Bounds on the addition energy of a nine-site piece of the triangular lattice in the Hubbard model

The sites, with one orbital each, lie on a triangular grid:

 1   2
   3   4   5
 6   7   8
   9

The 15 nearest-neighbour bonds are 1–2–3–4–5, 6–7–8, 1–3, 2–4, 3–6, 3–7, 4–7, 4–8, 5–8, 6–9 and 7–9. The Hamiltonian is H = −Σ tᵢⱼhᵢⱼ + U Σ nᵢ↑nᵢ↓, where hᵢⱼ = Σσ (c†ᵢσ cⱼσ + h.c.) hops along a bond. The hopping tᵢⱼ is −2 on 1–3, 4–5 and 7–9, and −1 on the other bonds, with U = 2.

E(N) is the lowest energy of this finite lattice model with N electrons and any spin. We bound Δ = E(6) + E(4) − 2E(5).

Bounds are rounded outwards (lower ones down, upper ones up). Differences and percentages come from the printed numbers.

The one-electron levels are −2.7734 (twice), −1.3723, −1, −0.4800 (twice), 2.2534 (twice) and 4.3723, so five free electrons leave an open shell, with one in the orbital at −1.3723. Site by site, the frontier orbital is (0.31, 0.31, −0.37, −0.37, 0.31, 0.31, −0.37, 0.31, 0.31) at −1.3723.

energy | N = 4 | N = 5 | N = 6 | second difference
free electrons | −11.0936 | −12.4659 | −13.8382 | 0.0000
least interaction energy | 0 | 0 | 0 | 0
best determinant found (upper bounds) | −9.919 | −10.893 | −11.602 | 0.265
Lanczos vector (upper bounds) | −10.094 | −11.098 | −11.922 | 0.180

The Lanczos vectors have spins 0, 1/2 and 0. To prove Δ > 0, lower bounds on E(4) and E(6) must add up to more than 2×(−11.098) = −22.196. For each N we minimize ⟨H⟩ over moments for which ⟨A†B⟩ is a positive semidefinite matrix and ⟨A†(Σnᵢ − N)⟩ = 0, averaging over the three permutations of the sites that preserve H, and verify the dual solution in interval arithmetic. For N = 5 every multiplet has a member with total Sᶻ = ½, so that is fixed too. Rung 0 draws A and B from 1, cᵢσ, nᵢ, nᵢ↑nᵢ↓, cᵢ↑cᵢ↓ and the spins Sᵢ, and each later rung adds a family, all together with adjoints, spin-rotated images and i ↔ j.

rung | added | most moments | seconds | E(4) ≥ | E(5) ≥ | E(6) ≥ | Δ ≥ | Δ ≤
0 | – | 165 | 0.09 | −11.094 | −12.466 | −13.823 | −2.721 | 2.916
1 | nᵢ↓cᵢ↑ on the 9 sites | 237 | 0.1 | −10.301 | −11.391 | −12.443 | −0.548 | 0.766
2 | Sᶻᵢcⱼ↑ + S⁻ᵢcⱼ↓ on the 15 bonds | 783 | 0.9 | −10.139 | −11.184 | −12.132 | −0.075 | 0.352
3 | Sᶻᵢcₖ↑ + S⁻ᵢcₖ↓ on the 15 pairs i, k two bonds apart | 1816 | 7.1 | −10.121 | −11.150 | −12.020 | 0.055 | 0.284
4 | nᵢcⱼ↑ on the 15 bonds | 2972 | 26 | −10.107 | −11.127 | −11.992 | 0.097 | 0.238
5 | c†ⱼ↓cᵢ↑cᵢ↓ on the 15 bonds | 4460 | 65 | −10.098 | −11.112 | −11.970 | 0.128 | 0.208

Rung 3 is the first to prove Δ > 0. By the last, five electrons are favoured over both 4 and 6 for every chemical potential between −11.098 + 10.098 = −1.000 and −11.970 + 11.098 = −0.872. Rung 4 shows that the determinants' 0.265 is too high. The last brackets on the three energies are 0.004, 0.014 and 0.048 wide, which makes that on Δ 0.080 wide, or 44% of the trial states' |Δ|.

Rung 4 gives these bounds when it is told less about the sector.

rung 4 with | E(4) ≥ | E(5) ≥ | E(6) ≥ | Δ ≥ | Δ ≤
no condition on Sᶻ | −10.107 | −11.136 | −11.992 | 0.097 | 0.256
only ⟨Σnᵢ⟩ = N | −10.107 | −11.136 | −11.992 | 0.097 | 0.256

These are some of the last rung's uncertified moments, with the symmetry-averaged trial states' in brackets.

moment | N = 4 | N = 5 | N = 6
⟨n₁⟩ | 0.478 (0.478) | 0.509 (0.506) | 0.622 (0.606)
⟨n₂⟩ | 0.150 (0.149) | 0.366 (0.365) | 0.494 (0.484)
⟨n₃⟩ | 0.706 (0.707) | 0.791 (0.795) | 0.884 (0.910)
Σ⟨nᵢ↑nᵢ↓⟩ | 0.395 (0.399) | 0.506 (0.523) | 0.684 (0.746)

Around other electron numbers, rung 3 gives:

N | E(N) ≥ | E(N) ≤ | Δ ≥ | trial Δ | Δ ≤
2 | −5.547 | −5.546 | – | – | –
3 | −7.923 | −7.863 | 0.058 | 0.086 | 0.206
4 | −10.121 | −10.094 | 1.115 | 1.227 | 1.281
5 | −11.150 | −11.098 | 0.055 | 0.180 | 0.284
6 | −12.020 | −11.922 | 0.094 | 0.280 | 0.476
7 | −12.600 | −12.466 | 0.060 | 0.313 | 0.581
8 | −12.852 | −12.697 | 0.092 | 0.392 | 0.702
9 | −12.702 | −12.536 | – | – | –